E⊗e Jahn–Teller model with spin–orbit splitting and split frequencies: which of two sectors lies lower

A doublet (σz = ±1, σ₊ = σ₋† = |↑⟩⟨↓|) couples to the two circular components a and b of an untruncated vibration. In units of a's quantum,
H = a†a + 1.25b†b + σz + 0.8(aσ₊ + a†σ₋) + 0.8(b†σ₊ + bσ₋).
E₁ is the lowest energy among the states that H connects to |0,0,↑⟩ (no quanta in a, none in b), and E₂ the same for |0,1,↓⟩. Enclose E₂ − E₁.

Bounds are rounded outwards (lower ones down, upper ones up), and pivots are rounded down. Gaps come from the printed numbers.

First sector. bσ₋ annihilates |0,0,↑⟩, and a†σ₋ and b†σ₊ alternately generate |0,0,↑⟩, |1,0,↓⟩, |1,1,↑⟩, |2,1,↓⟩, |2,2,↑⟩, …. In this chain d(n) = ⟨n|H|n⟩ and β(n) = ⟨n−1|H|n⟩², counting sites from 0.
|j,j,↑⟩: d(2j) = j + 1.25j + 1 = 2.25j + 1, β(2j) = 0.64j.
|j+1,j,↓⟩: d(2j+1) = (j+1) + 1.25j − 1 = 2.25j, β(2j+1) = 0.64(j+1).
Thus d = 1, 0, 3.25, 2.25, 5.5, 4.5, 7.75, 6.75, … and β = 0, 0.64, 0.64, 1.28, 1.28, 1.92, 1.92, 2.56, ….

Second sector. aσ₊ annihilates |0,1,↓⟩, and b†σ₊ and a†σ₋ alternately generate |0,1,↓⟩, |0,2,↑⟩, |1,2,↓⟩, |1,3,↑⟩, |2,3,↓⟩, ….
|j,j+1,↓⟩: d(2j) = j + 1.25(j+1) − 1 = 2.25j + 0.25, β(2j) = 0.64j.
|j,j+2,↑⟩: d(2j+1) = j + 1.25(j+2) + 1 = 2.25j + 3.5, β(2j+1) = 0.64(j+2).
Thus d = 0.25, 3.5, 2.5, 5.75, 4.75, 8, 7, 10.25, … and β = 0, 1.28, 0.64, 1.92, 1.28, 2.56, 1.92, 3.2, ….

In the first sector, ψ = (10, −20, 5, −2) has Σψ² = 529 and Σdψ² = 100 + 81.25 + 9 = 190.25, and the links subtract 2(200√0.64 + 100√0.64 + 10√1.28) ≥ 502.62, so ⟨H⟩ ≤ (190.25 − 502.62)/529 ≤ −0.59. For any weight q > 0, a link can lower the energy by at most qψ(n)² + (β/q)ψ(n−1)², by a completed square. So H ≥ diag R, with R(n) = d(n) − q(n) − β(n+1)/q(n+1) and q(0) = 0. In the second sector, q(2j) = 1.6j and q(2j+1) = 1.6(j+2) give
R(2j) = 2.25j + 0.25 − 1.6j − 0.4 = 0.65j − 0.15,
R(2j+1) = 2.25j + 3.5 − 1.6(j+2) − 0.4 = 0.65j − 0.1.
Beyond site 3, R(n) ≥ R(4) = 1.15 ≥ x = −0.133, so there the pivots of H − x, eliminated inwards by p(n) = d(n) − x − β(n+1)/p(n+1), are at least q(n). From q(4) = 3.2, rounding down:
p(3): 5.883 − 1.28/3.2 → 5.483
p(2): 2.633 − 1.92/5.483 → 2.282
p(1): 3.633 − 0.64/2.282 → 3.352
p(0): 0.383 − 1.28/3.352 → 0.001
All are positive, so E₂ ≥ −0.133 > −0.59 ≥ E₁.

Conversely, for E₂, ψ = (50, −17, 6, −1) has Σψ² = 2826 and Σdψ² = 625 + 1011.5 + 90 + 5.75 = 1732.25, and the links subtract 2(850√1.28 + 102√0.64 + 6√1.92) ≥ 2103.1, so ⟨H⟩ ≤ (1732.25 − 2103.1)/2826 ≤ −0.131. For E₁, q(2j) = 2j and q(2j+1) = 1.25(j+1) give
R(2j) = 2.25j + 1 − 2j − 0.512 = 0.25j + 0.488,
R(2j+1) = 2.25j − 1.25(j+1) − 0.32 = j − 1.57.
Beyond site 3, R(n) ≥ R(5) = 0.43 ≥ x = −0.594, and from q(4) = 4:
p(3): 2.844 − 1.28/4 → 2.524
p(2): 3.844 − 1.28/2.524 → 3.336
p(1): 0.594 − 0.64/3.336 → 0.402
p(0): 1.594 − 0.64/0.402 → 0.001
Hence 0.457 ≤ E₂ − E₁ ≤ −0.131 + 0.594 = 0.463.

With more digits, and the two gaps' sum relative to the splitting of about 0.461:
last site kept | E₁ | E₂ | both gaps/splitting | decided | time
1 | [−0.70, −0.44] | [−0.145, −0.105] | 0.65 | yes | 4 ms
2 | [−0.594, −0.573] | [−0.1326, −0.1281] | 0.055 | yes | 6 ms
3 | [−0.5935, −0.5910] | [−0.13193, −0.13163] | 0.0061 | yes | 5 ms
4 | [−0.59271, −0.59255] | [−0.131838, −0.131820] | 3.9e-4 | yes | 5 ms
5 | [−0.5926739, −0.5926658] | [−0.13183449, −0.13183372] | 1.9e-5 | yes | 6 ms
So 0.4608313 ≤ E₂ − E₁ ≤ 0.4608402 from the last row, against 0.25 without the coupling. The last row's upper states have ⟨a†a⟩ ≈ 0.817, ⟨b†b⟩ ≈ 0.0518 and ⟨σz⟩ ≈ −0.531, against ⟨a†a⟩ ≈ 0.0132, ⟨b†b⟩ ≈ 1.11 and ⟨σz⟩ ≈ −0.797 (uncertified).

With the couplings scaled by λ:
λ | E₂ − E₁
0.25 | [0.275, 0.276]
0.5 | [0.336, 0.337]
0.75 | [0.403, 0.404]
1 | [0.460, 0.461]
1.25 | [0.503, 0.504]
1.5 | [0.529, 0.530]
2 | [0.541, 0.542]